Ground-state energy of a 2:1 mixture of point ions with Z = 1 and 3 in 2 dimensions

Classical point ions of the species P and Q, with charges Z = 1 and 3, fill a plane in the proportions 2:1. The pair energy is Z_i Z_j/r. A rigid background of charge density −1 neutralizes them, so a formula unit takes the area 5. Bound E₀, the infimum of the energy per formula unit P₂Q over all periodic arrangements, with any cell.

Bounds are rounded outwards (lower ones down, upper ones up). Gaps and other differences come from the printed bounds.

Write 1/r = ∫ exp(−τr²) dτ/√(πτ). Each Gaussian is nonnegative and so is its transform, so it contributes at least the larger of 0 and ½[5π/τ − 11], from the mean density and ΣZ² = 11, before the background removes the first term. They cross at τ = (5/11)π. Integrating gives Onsager's smearing bound, E₀ ≥ −2 × 11 × √(5/11) ≥ −14.833.

Neutral crystals can coexist as thick slabs, and their energies add. The table gives Ewald energies per particle. It has the pure crystals and the best compounds tried (overall or for this composition), whose free parameters are tuned within a range.
formula | structure type | if unmixed | change | value, at most
P | triangular | – | – | −1.960515
Q | triangular | – | – | −10.187138
PQ | checkerboard | −6.073827 | −0.013 | −6.086988
PQ | alternating rows (b/a = 1.3) | −6.073827 | −0.00028 | −6.074107
PQ₂ | double rows (b/a = 3.83) | −7.444930 | −0.0080 | −7.452925
P₂Q | double rows (b/a = 2.7) | −4.702723 | −0.019 | −4.721784
P₂Q | centred honeycomb | −4.702723 | −0.0097 | −4.712446
P₂Q | snub square | −4.702723 | 0.093 | −4.609583
P₄Q | squares in squares | −3.605840 | −0.015 | −3.620884
The lowest combination with the right composition is P₂Q, with E ≤ −14.1653. Here P₂Q is c2mm with a = 1.923 and b/a = 2.703, P at (0, 0.295), Q at (0, 0).

More generally, replace each pair energy by a smooth h_ij(r) that is no larger. If the matrix of Fourier transforms ĥ_ij(k) is positive semidefinite, the sum of h over all pairs and self-pairs is a sum of squares over k, so keeping k = 0 alone gives E₀ ≥ [Σ n_i n_j ∫(h_ij − v_ij)/5 − Σ n_i h_ii(0)]/2, where n = 2, 1 and v_ij is the true pair energy. A semidefinite program takes h_ij as a Gaussian-smoothed pair energy plus a polynomial in r² times a Gaussian, and interval arithmetic verifies it. Its dual is the relaxed optimum, a set of neighbour shells (uncertified, and counted only above 0.02 neighbours) that no crystal need have. The table has the nearest shell of each kind of pair. Gaps are relative to the size of the upper bound.
method | P around P | Q around P | Q around Q | lower bound | gap | seconds (per Gaussian width)
Gaussians | – | – | – | −14.833 | 4.7% | –
degree 3 | 2.43 at 1.16 | 3.4 at 1.50 | 1.97 at 1.90 | −14.2033 | 0.27% | 0.5
degree 7 | 1.96 at 1.12 | 3.25 at 1.47 | 1.38 at 1.86 | −14.1784 | 0.092% | 0.7
degree 15 | 1.91 at 1.13 | 3.23 at 1.46 | 1.25 at 1.85 | −14.1759 | 0.075% | 1.2
degree 25 | 1.91 at 1.13 | 3.24 at 1.46 | 1.25 at 1.85 | −14.1759 | 0.075% | 3.1
So −14.1759 ≤ E₀ ≤ −14.1653. For comparison, P₂Q has 2 P around P at 1.07, 2 Q around P at 1.44 and 2 Q around Q at 1.92.

Do the species mix? For one species with Z = 1 at density 1, the same method proves an energy ε of at least −1.9605158 per particle. By scaling, a fully separated state, whatever its crystals, has E ≥ Σ n Z^(3/2) ε ≥ −14.1082, and the pure crystals above give E ≤ −14.1081. The combination above is lower, so mixing saves between 0.0571 and 0.0678 per formula unit.